Be₂⁷⁺ at a bond length of 8, lowest δu state: bounding the mean square distance from the axis from both sides by a moment bootstrap

An electron moves around two fixed nuclei on the z axis: A, of charge 4, at z = −4, and B, of charge 4, at z = 4. Its distances are a from A and b from B. E is the lowest level with angular momentum 2 about the z axis that is odd in z. In atomic units, without the constant Coulomb energy between A and B,
  H = −∇²/2 + V, with V = −4/a − 4/b.
Take it as known from a trial state that E ≤ −1.376676. The trial state's other means are not bounds, however. The task is to bound the mean square distance from the axis in the exact state, without a basis set.

Use the prolate spheroidal coordinates λ = (a + b)/8 and μ = (a − b)/8, and let p = λ² − μ², so that λ ≥ 1, −1 ≤ μ ≤ 1 and V = −2λ/p. The lowest state is unique and has no nodes beyond those that its symmetry forces, so it is χ times a function of λ and μ that is even in μ, where χ = (x + iy)²z. As ∇²χ = 0, ∇²(χf) = χΔf, where Δf = ∇²f + 2∇χ·∇f/χ. Then
  |∇λ|² = (λ² − 1)/(16p), |∇μ|² = (1 − μ²)/(16p), ∇λ·∇μ = 0, Δλ = λ/(2p) − 1/(8λp), Δμ = 1/(8μp) − μ/(2p).
The quantity to bound is the mean of O = −16 + 16λ² + 16μ² − 16λ²μ². In the trial state, which comes from a large variational calculation, this mean is about 6.38 (computed).

Let ψ be the lowest state, ⟨X⟩ the mean of X with weight |ψ|², and g = ∇ ln(ψ/χ). For any function f, ⟨f(H − E)⟩ = 0, which after integrating by parts reads
  ⟨f|g|²/2 + f(V − E) − Δf/4⟩ = 0.
For any vector field Y, integrating by parts gives
  ⟨Y·g + div Y/2⟩ = 0,
where div includes the weight |χ|², so that div(h∇v) = ∇h·∇v + hΔv. Here Y and ∇f must stay bounded near the charges, have no jumps, and grow at most like a power, so that no boundary term is left. The bootstrap keeps a few of these identities, forgets that they come from a wave function, and allows any probability distribution of the configuration and of g that satisfies them. The bound is the most extreme mean of any allowed distribution. An identity that this distribution already satisfies can't improve it alone. One that it violates may not either, if other distributions tie with it. To prove a bound, add the identities with multipliers, so that f and Y become sums. Completing the square in g gives
  ⟨f(V − E) − Δf/4 + div Y/2 − |Y|²/(2f)⟩ ≤ 0, provided that f ≥ 0.
As f ≥ 0, this stays true with E raised to −1.376676. Call the function in these brackets U. Then if O + U ≥ C everywhere, ⟨O⟩ ≥ C, and if O − U ≤ C everywhere, ⟨O⟩ ≤ C. “Proved” means that this was verified rigorously for all configurations by Bernstein subdivision. Proved bounds are rounded outwards. Limits are for ε → 0⁺, and a vanishing probability can still add to a mean that is large there. The distributions are rounded, so they meet even the kept identities only to within about 3% of their terms.

Each round scans a list of 26 simple identities for single additions, taking each f with its matching Y. It also looks for groups, by adding all the identities up to some degree and, if they gain, dropping the least useful in turn. It sets aside additions that gain too little, are numerically doubtful, or would bring more than 6 new identities or 14 in all. Of the rest it keeps the one with the largest estimate of ln(old gap/new gap)/(n + 1), even if another has a better bound. Here n is the number of identities added, and the gap is to the trial state's mean of O. Any other additions shown are picked afterwards, and only if their bounds are worse and don't nearly tie. The tests on the distributions also come afterwards, and play no part in the choice.

First the lower bound. Start with (1) and (2):
  (1) f = 1: ⟨|g|²⟩/2 − 2⟨λ/p⟩ − E = 0.
  (2) Y = ∇λ: ⟨∇λ·g⟩ + ⟨λ/p⟩/4 − ⟨1/(λp)⟩/16 = 0.
These alone give nothing beyond the range of O itself (computed).

Round 1. Some of the candidate identities:
  (3) f = λ: ⟨λ|g|²⟩/2 + ⟨1/(λp)⟩/32 − ⟨λ/p⟩/8 − 2⟨λ²/p⟩ − E⟨λ⟩ = 0.
  (4) Y = λ∇λ: ⟨λ∇λ·g⟩ + 9⟨λ²/p⟩/32 − 3⟨1/p⟩/32 = 0.
  (5) Y = μ∇μ: ⟨μ∇μ·g⟩ + 3⟨1/p⟩/32 − 9⟨μ²/p⟩/32 = 0.
  (6) Y = μ²∇λ: ⟨μ²∇λ·g⟩ + ⟨λμ²/p⟩/4 − ⟨μ²/(λp)⟩/16 = 0.
  (7) f = λ²: ⟨λ²|g|²⟩/2 + 3⟨1/p⟩/32 − 9⟨λ²/p⟩/32 − 2⟨λ³/p⟩ − E⟨λ²⟩ = 0.
  (8) Y = λ²∇λ: ⟨λ²∇λ·g⟩ + 5⟨λ³/p⟩/16 − ⟨λ/p⟩/8 = 0.
Adding identities to those kept so far would give (computed):
  (3) and (4): no gain (meaning under about 1% of what is left to gain)
  (6): no gain
  (3) and (5): ⟨O⟩ ≥ 2.2
  (7) and (8): no gain
Keep (3) and (5). Leaving one of them out would give, for example (computed):
  (3) alone: no gain
  (5) alone: no gain
With f = 31 + 6λ and Y = 270∇λ − 200μ∇μ, ⟨O⟩ ≥ 1.9 is proved.
The allowed distribution with the smallest ⟨O⟩ is about this one (computed), which no wave function has:
  probability 0.73 at λ = 1.179, μ = 0.72 (1.8 from B), with g = −7.09∇λ + 3.78∇μ
  probability 0.27 at λ = 1.7, μ = 1 (on the axis, 2.8 from B), with g = −6.55∇λ + 4.85∇μ

Round 2. Some of the candidate identities, tested on this distribution with E = −1.376676:
  (9) f = μ²: ⟨μ²|g|²⟩/2 − 3⟨1/p⟩/32 + 9⟨μ²/p⟩/32 − 2⟨λμ²/p⟩ − E⟨μ²⟩ = 0.
    Here the left side is 0.72 − 0.09 + 0.16 − 1.51 + 0.89 ≈ 0.17.
  (6) as above.
    Here the left side is −0.186 + 0.189 − 0.028 ≈ −0.025.
  (7) as above.
    Here the left side is 2.01 + 0.09 − 0.44 − 4.15 + 2.47 ≈ −0.02.
  (8) as above.
    Here the left side is −0.521 + 0.648 − 0.154 ≈ −0.027.
  (4) as above.
    Here the left side is −0.359 + 0.444 − 0.092 ≈ −0.007.
Adding identities to those kept so far would give (computed):
  (6) and (9): ⟨O⟩ ≥ 4.6
  (7) and (8): ⟨O⟩ ≥ 3.1
  (4): ⟨O⟩ ≥ 2.4
Keep (6) and (9). Leaving one of them out would give, for example (computed):
  (9) alone: ⟨O⟩ ≥ 4.4
  (6) alone: ⟨O⟩ ≥ 3.4
With f = 45.4 + 0.4λ + 30μ² and Y = (379 + 100μ²)∇λ − 300μ∇μ, ⟨O⟩ ≥ 4.58 is proved.
The allowed distribution with the smallest ⟨O⟩ is about this one (computed), which no wave function has:
  probability 0.907 at λ = 1.271, μ = 0.69 (2.3 from B), with g = −7.09∇λ + 3.44∇μ
  probability 0.093 at λ = 1.9, μ = 1 (on the axis, 3.6 from B), with g = −6.29∇λ + 3.94∇μ
  probability 0.22ε at λ = 1 + ε, μ = 1 (at B), with g = −6.32∇λ + 3.96∇μ

Round 3. Some of the candidate identities, tested on this distribution with E = −1.376676:
  (10) Y = μ³∇μ: ⟨μ³∇μ·g⟩ + 5⟨μ²/p⟩/32 − 11⟨μ⁴/p⟩/32 = 0.
    Here the left side is 0.029 + 0.082 − 0.112 ≈ −0.001.
  (11) Y = λ²μ∇μ: ⟨λ²μ∇μ·g⟩ + 3⟨λ²/p⟩/32 − 9⟨λ²μ²/p⟩/32 = 0.
    Here the left side is 0.100 + 0.143 − 0.239 ≈ 0.004.
  (12) f = λ³: ⟨λ³|g|²⟩/2 + 3⟨λ/p⟩/16 − 15⟨λ³/p⟩/32 − 2⟨λ⁴/p⟩ − E⟨λ³⟩ = 0.
    Here the left side is 2.69 + 0.22 − 0.93 − 5.30 + 3.44 ≈ 0.12.
  (13) Y = λ³∇λ: ⟨λ³∇λ·g⟩ + 11⟨λ⁴/p⟩/32 − 5⟨λ²/p⟩/32 = 0.
    Here the left side is −0.697 + 0.912 − 0.238 ≈ −0.023.
  (7) as above.
    Here the left side is 1.91 + 0.09 − 0.43 − 3.98 + 2.48 ≈ 0.07.
  (8) as above.
    Here the left side is −0.483 + 0.622 − 0.149 ≈ −0.010.
  (14) Y = μ⁵∇μ: ⟨μ⁵∇μ·g⟩ + 7⟨μ⁴/p⟩/32 − 13⟨μ⁶/p⟩/32 = 0.
    Here the left side is 0.0140 + 0.0713 − 0.0941 ≈ −0.0088.
Adding identities to those kept so far would give (computed):
  (10): ⟨O⟩ ≥ 4.85
  (11): no gain
  (12) and (13): ⟨O⟩ ≥ 4.68
  (7) and (8): ⟨O⟩ ≥ 4.67
  (14): ⟨O⟩ ≥ 5.09
Keep (14). With f = 82.6 + 0.2λ + 77μ² and Y = (623 + 400μ²)∇λ + (−530μ − 80μ⁵)∇μ, ⟨O⟩ ≥ 5.04 is proved.
The allowed distribution with the smallest ⟨O⟩ is about this one (computed), which no wave function has:
  probability 0.619 at λ = 1.318, μ = 0.77 (2.2 from B), with g = −6.69∇λ + 3.34∇μ
  probability 0.32 at λ = 1.249, μ = 0.52 (2.9 from B), with g = −7.05∇λ + 2.69∇μ
  probability 0.045 at λ = 2.2, μ = 1 (on the axis, 4.8 from B), with g = −6.39∇λ + 3.81∇μ
  probability 0.016 at λ = 1, μ = 0.93 (between A and B, 0.28 from B), with g = −6.49∇λ + 3.67∇μ

Round 4. Some of the candidate identities, tested on this distribution with E = −1.376676:
  (7) as above.
    Here the left side is 1.79 + 0.09 − 0.42 − 3.93 + 2.49 ≈ 0.02.
  (8) as above.
    Here the left side is −0.472 + 0.614 − 0.146 ≈ −0.004.
  (15) f = λμ²: ⟨λμ²|g|²⟩/2 − 3⟨λ/p⟩/32 + ⟨μ²/(λp)⟩/32 + 5⟨λμ²/p⟩/32 − 2⟨λ²μ²/p⟩ − E⟨λμ²⟩ = 0.
    Here the left side is 0.71 − 0.11 + 0.01 + 0.10 − 1.64 + 0.97 ≈ 0.04.
  (12) as above.
    Here the left side is 2.57 + 0.22 − 0.92 − 5.26 + 3.49 ≈ 0.10.
  (16) Y = μ⁴∇λ: ⟨μ⁴∇λ·g⟩ + ⟨λμ⁴/p⟩/4 − ⟨μ⁴/(λp)⟩/16 = 0.
    Here the left side is −0.0811 + 0.0969 − 0.0158 ≈ 0.0000.
  (17) f = μ⁴: ⟨μ⁴|g|²⟩/2 − 5⟨μ²/p⟩/16 + 11⟨μ⁴/p⟩/16 − 2⟨λμ⁴/p⟩ − E⟨μ⁴⟩ = 0.
    Here the left side is 0.304 − 0.157 + 0.212 − 0.775 + 0.410 ≈ −0.006.
  (11) as above.
    Here the left side is 0.090 + 0.141 − 0.231 ≈ 0.000.
Adding identities to those kept so far would give (computed):
  (7), (8), (12), (15), (16) and (17): ⟨O⟩ ≥ 6.15
  (11): no gain
  (7) and (8): ⟨O⟩ ≥ 5.11
Keep (7), (8), (12), (15), (16) and (17). Leaving one of them out would give, for example (computed):
  (7), (8), (12), (15) and (16) alone: ⟨O⟩ ≥ 6.04
  (7), (8), (12), (15) and (17) alone: ⟨O⟩ ≥ 6.05
With f = 148.38 + 86.85λ − 75.5λ² + 98μ² + 12λ³ + 17λμ² − 67μ⁴ and Y = (1256.2 − 100λ² + 700μ² − 400μ⁴)∇λ + (90μ⁵ − 1000μ)∇μ, ⟨O⟩ ≥ 6.14 is proved.

Now the upper bound. Start with (1) and (2).
No bound is found with these alone, so the search first adds (12) and (13).
With f = 9.4λ³ − 9.3 and Y = (40λ³ − 10)∇λ, ⟨O⟩ ≤ 17.9 is proved.

Round 1. Some of the candidate identities:
  (18) Y = λμ∇μ: ⟨λμ∇μ·g⟩ + 3⟨λ/p⟩/32 − 9⟨λμ²/p⟩/32 = 0.
Adding identities to those kept so far would give (computed):
  (18): ⟨O⟩ ≤ 8.0
  (3) and (4): ⟨O⟩ ≤ 11.3
  (4): ⟨O⟩ ≤ 17.4
Keep (18). With f = 20.6λ³ − 1.8 and Y = (20 + 127λ³)∇λ − 130λμ∇μ, ⟨O⟩ ≤ 8.01 is proved.
The allowed distribution with the largest ⟨O⟩ is about this one (computed), which no wave function has:
  probability 0.76 at λ = 1.261, μ = 0.75 (2.0 from B), with g = −6.95∇λ + 3.11∇μ
  probability 0.14 at λ = 1.8, μ = 0 (in the midplane), with g = −6.43∇λ
  probability 0.053 at λ = 1, μ = 0.68 (between A and B, 1.3 from B), with g = −7.82∇λ + 4.7∇μ
  probability 0.047 at λ = 1.46, μ = 1 (on the axis, 1.8 from B), with g = −6.66∇λ + 3.05∇μ

Round 2. Some of the candidate identities, tested on this distribution with E = −1.376676:
  (4) as above.
    Here the left side is −0.338 + 0.423 − 0.087 ≈ −0.002.
  (6) as above.
    Here the left side is −0.126 + 0.158 − 0.025 ≈ 0.007.
  (3) as above.
    Here the left side is 1.31 + 0.02 − 0.15 − 3.01 + 1.83 ≈ 0.00.
  (9) as above.
    Here the left side is 0.51 − 0.09 + 0.14 − 1.26 + 0.69 ≈ −0.01.
  (5) as above.
    Here the left side is 0.058 + 0.087 − 0.142 ≈ 0.003.
Adding identities to those kept so far would give (computed):
  (4): no gain
  (3) and (4): ⟨O⟩ ≤ 7.70
  (6) and (9): ⟨O⟩ ≤ 7.33
  (5): ⟨O⟩ ≤ 7.90
Keep (6) and (9). Leaving one of them out would give, for example (computed):
  (6) alone: ⟨O⟩ ≤ 7.76
  (9) alone: ⟨O⟩ ≤ 7.94
With f = 51.3 + 27μ² + 18.12λ³ and Y = (306 + 270μ² + 113λ³)∇λ − 340λμ∇μ, ⟨O⟩ ≤ 7.37 is proved.
The allowed distribution with the largest ⟨O⟩ is about this one (computed), which no wave function has:
  probability 0.795 at λ = 1.307, μ = 0.69 (2.5 from B), with g = −6.57∇λ + 2.93∇μ
  probability 0.093 at λ = 1.43, μ = 1 (on the axis, 1.7 from B), with g = −6.9∇λ + 3.7∇μ
  probability 0.065 at λ = 1, μ = 0.68 (between A and B, 1.3 from B), with g = −6.64∇λ + 2.82∇μ
  probability 0.047 at λ = 2.1, μ = 0 (in the midplane), with g = −6.17∇λ
  probability 0.055ε at λ = 1 + ε, μ = 1 (at B), with g = −7.15∇λ + 3.53∇μ

Round 3. Some of the candidate identities, tested on this distribution with E = −1.376676:
  (19) f = λ²μ²: ⟨λ²μ²|g|²⟩/2 − 3⟨λ²/p⟩/32 + 3⟨μ²/p⟩/32 − 2⟨λ³μ²/p⟩ − E⟨λ²μ²⟩ = 0.
    Here the left side is 0.87 − 0.14 + 0.04 − 2.06 + 1.19 ≈ −0.10.
  (4) as above.
    Here the left side is −0.332 + 0.416 − 0.084 ≈ 0.000.
  (7) as above.
    Here the left side is 1.70 + 0.08 − 0.42 − 3.90 + 2.51 ≈ −0.03.
  (8) as above.
    Here the left side is −0.464 + 0.609 − 0.143 ≈ 0.002.
  (20) Y = λ²μ²∇λ: ⟨λ²μ²∇λ·g⟩ + 5⟨λ³μ²/p⟩/16 − ⟨λμ²/p⟩/8 = 0.
    Here the left side is −0.235 + 0.322 − 0.077 ≈ 0.010.
Adding identities to those kept so far would give (computed):
  (4): no gain
  (7) and (8): ⟨O⟩ ≤ 7.30
  (19) and (20): ⟨O⟩ ≤ 7.10
Keep (19) and (20). Leaving one of them out would give, for example (computed):
  (19) alone: ⟨O⟩ ≤ 7.24
  (20) alone: ⟨O⟩ ≤ 7.29
With f = 7.1 + 25μ² + 19.1λ³ − 10λ²μ² and Y = (57 + 160μ² + 117λ³ − 50λ²μ²)∇λ − 160λμ∇μ, ⟨O⟩ ≤ 7.14 is proved.
The allowed distribution with the largest ⟨O⟩ is about this one (computed), which no wave function has:
  probability 0.761 at λ = 1.383, μ = 0.72 (2.7 from B), with g = −6.59∇λ + 2.63∇μ
  probability 0.14 at λ = 1, μ = 0.62 (between A and B, 1.5 from B), with g = −6.77∇λ + 3.1∇μ
  probability 0.058 at λ = 1.7, μ = 0 (in the midplane), with g = −6.26∇λ
  probability 0.041 at λ = 1.47, μ = 1 (on the axis, 1.9 from B), with g = −6.75∇λ + 3.31∇μ
  probability 0.11ε at λ = 1 + ε, μ = 1 (at B), with g = −6.89∇λ + 3.88∇μ

Round 4. Some of the candidate identities, tested on this distribution with E = −1.376676:
  (4) as above.
    Here the left side is −0.334 + 0.411 − 0.083 ≈ −0.006.
  (21) Y = λμ²∇λ: ⟨λμ²∇λ·g⟩ + 9⟨λ²μ²/p⟩/32 − 3⟨μ²/p⟩/32 = 0.
    Here the left side is −0.173 + 0.214 − 0.043 ≈ −0.002.
  (7) as above.
    Here the left side is 1.70 + 0.08 − 0.41 − 3.87 + 2.55 ≈ 0.05.
  (8) as above.
    Here the left side is −0.473 + 0.605 − 0.140 ≈ −0.008.
Adding identities to those kept so far would give (computed):
  (4): ⟨O⟩ ≤ 6.98
  (21): ⟨O⟩ ≤ 6.94
  (7) and (8): ⟨O⟩ ≤ 6.96
Keep (21). With f = 10.88 + 27μ² + 17.5λ³ − 11λ²μ² and Y = (69 + 280μ² + 106λ³ − 140λμ² − 2λ²μ²)∇λ − 160λμ∇μ, ⟨O⟩ ≤ 6.96 is proved.

Together, 6.14 ≤ ⟨O⟩ ≤ 6.96.